Confining the equilibrium size of ¹A₁g in two electrons on eight charges 1/4 (regular octagon)

Two electrons move in the continuum around fixed point charges: X(1), X(2), X(3), X(4), X(5), X(6), X(7) and X(8) go round a regular octagon of side R. In atomic units Ĥ = h₁ + h₂ + 1/r₁₂ + C/R, with h = −∇²/2 − (1/4)/r_X(1) − (1/4)/r_X(2) − (1/4)/r_X(3) − (1/4)/r_X(4) − (1/4)/r_X(5) − (1/4)/r_X(6) − (1/4)/r_X(7) − (1/4)/r_X(8). Here C/R is the centres' exact repulsion, so C is 8·(1/16)/1 + 8·(1/16)/1.848 + 8·(1/16)/2.414 + 4·(1/16)/2.613 ≈ 1.073. The point group is D8h, with X(1) at (1.31, 0, 0)R and the others placed by symmetry. E(R) is the lowest level in ¹A₁g (totally symmetric). Where is its minimum, with the shape held fixed?

Bounds are rounded outwards (lower ones down, upper ones up), C is rounded down in the bound for small R, and each chord's constant term comes from its rounded slope. Gaps and the percentage come from the printed numbers, and the gaps are rounded up.

At each size, h is replaced by certified lower bounds on its levels, and 1/r₁₂ by the smaller (Q r₁₂ Q)⁻¹ on a set Q of orbital pairs. That is Bazley's lower bound on E, and it also gives a ρ below the next level. A normalized ψ of K correlated Gaussians gives the upper bound λ, with residual r = (Ĥ − λ)ψ. For a shift c that makes Ĥ + c positive, (Ĥ − E)(Ĥ − ρ)/(Ĥ + c) ≥ 0. This weighted form of Temple's inequality puts E within the gap μ(ρ + c)/(ρ − λ) of λ, for a certified μ ≥ ⟨r|(Ĥ + c)⁻¹|r⟩, rounded up far enough to cover the rounding of λ. An uncertified scan with a small basis locates the well and guides the choice of sizes. At R = 1.71, where ρ = −0.159 and c = 0.993:

K | λ | weighted gap
8 | −0.30622 | 0.000813·0.834/0.14722 ≤ 0.00461
16 | −0.306484 | 0.000144·0.834/0.147484 ≤ 0.000815
32 | −0.3065306 | 1.25×10⁻⁵·0.834/0.1475306 ≤ 0.0000707
64 | −0.30653454 | 1.04×10⁻⁶·0.834/0.14753454 ≤ 0.00000588

The well's lowest upper bound is U = −0.30653454, at R = 1.71. Other sizes, each with its own c, can do with fewer Gaussians where they lie well above that:

R | Bazley | ρ | K | λ | weighted gap | best lower bound L | seconds
0.9 | −0.2121 | 0.093 | 8 | −0.19827 | 0.000909·1.591/0.29127 ≤ 0.00497 | −0.20324 | 12
1.43 | −0.3067 | −0.125 | 16 | −0.300436 | 8.92×10⁻⁵·1.115/0.175436 ≤ 0.000567 | −0.301003 | 16
1.65 | −0.3110 | −0.153 | 64 | −0.30630969 | 9.69×10⁻⁷·0.857/0.15330969 ≤ 0.00000542 | −0.30631511 | 79
1.697 | −0.3108 | −0.157 | 64 | −0.30652320 | 9.47×10⁻⁷·0.831/0.14952320 ≤ 0.00000527 | −0.30652847 | 82
1.71 | −0.3107 | −0.159 | 64 | −0.30653454 | 1.04×10⁻⁶·0.834/0.14753454 ≤ 0.00000588 | −0.30654042 | 84
1.725 | −0.3106 | −0.159 | 64 | −0.30652382 | 1.16×10⁻⁶·0.819/0.14752382 ≤ 0.00000644 | −0.30653026 | 79
1.765 | −0.3104 | −0.162 | 64 | −0.30637886 | 1.01×10⁻⁶·0.81/0.14437886 ≤ 0.00000567 | −0.30638453 | 82
2 | −0.3064 | −0.177 | 32 | −0.3029228 | 1.25×10⁻⁵·0.727/0.1259228 ≤ 0.0000722 | −0.3029950 | 27
3.5 | −0.2558 | −0.199 | 8 | −0.25494 | 0.000633·0.385/0.05594 ≤ 0.00436 | −0.2558 | 14
7.5 | −0.1732 | −0.157 | 8 | −0.17280 | 0.000454·0.31/0.01580 ≤ 0.00891 | −0.1732 | 12
16 | −0.1181 | −0.119 | 8 | −0.1118 | no bound | −0.1181 | 17

Scaling lengths by R turns R²Ĥ into a kinetic energy plus R times a fixed potential, so R²E is concave and lies above its chords. Between sizes a and b, R²(E − U) is therefore at least its own chord less |U|(R − a)(b − R). Give each size with L > U the reach w = R√((L − U)/|U|), rounded down. By Cauchy–Schwarz, E stays above U between two sizes whose reaches add up to more than the step between them:

R | L − U | w | w + next w, against the step
0.9 | 0.10329454 | 0.522 | 0.714 > 0.53
1.43 | 0.00553154 | 0.192 | 0.2361 > 0.22
1.65 | 0.00021943 | 0.0441 | 0.05165 > 0.047
1.697 | 0.00000607 | 0.00755 | —
1.71 | −0.00000588 | no reach | —
1.725 | 0.00000428 | 0.00644 | 0.04544 > 0.04
1.765 | 0.00015001 | 0.039 | 0.253 > 0.235
2 | 0.00353954 | 0.214 | 1.634 > 1.5
3.5 | 0.05073454 | 1.42 | 6.36 > 4
7.5 | 0.13333454 | 4.94 | 17.44 > 8.5
16 | 0.18843454 | 12.5 | —

For small R, uniting the centres and dropping the electrons' repulsion (1s², charge 2) gives E ≥ −4 + 1.0733/R, which is at least 1.36 up to R = 0.2. Its reach there is 0.466, and 0.988 > 0.7 joins it to R = 0.9. For large R, the lowest level of h is above −0.1040 at R = 16 and never falls on stretching (Lieb and Simon), so from there on E ≥ −0.2080 > U. Over all R, then, E is lowest between R = 1.697 and 1.725 (±0.82%). The chords there, rounded down to R²E ≥ 0.89406717 − 1.04703042R and 0.90077112 − 1.05095086R, keep E above −0.3065410 and −0.3065423, so that minimum is in [−0.3065423, −0.30653454]. Bazley's bounds alone first exceed U at R = 0.9 and 2, going outwards.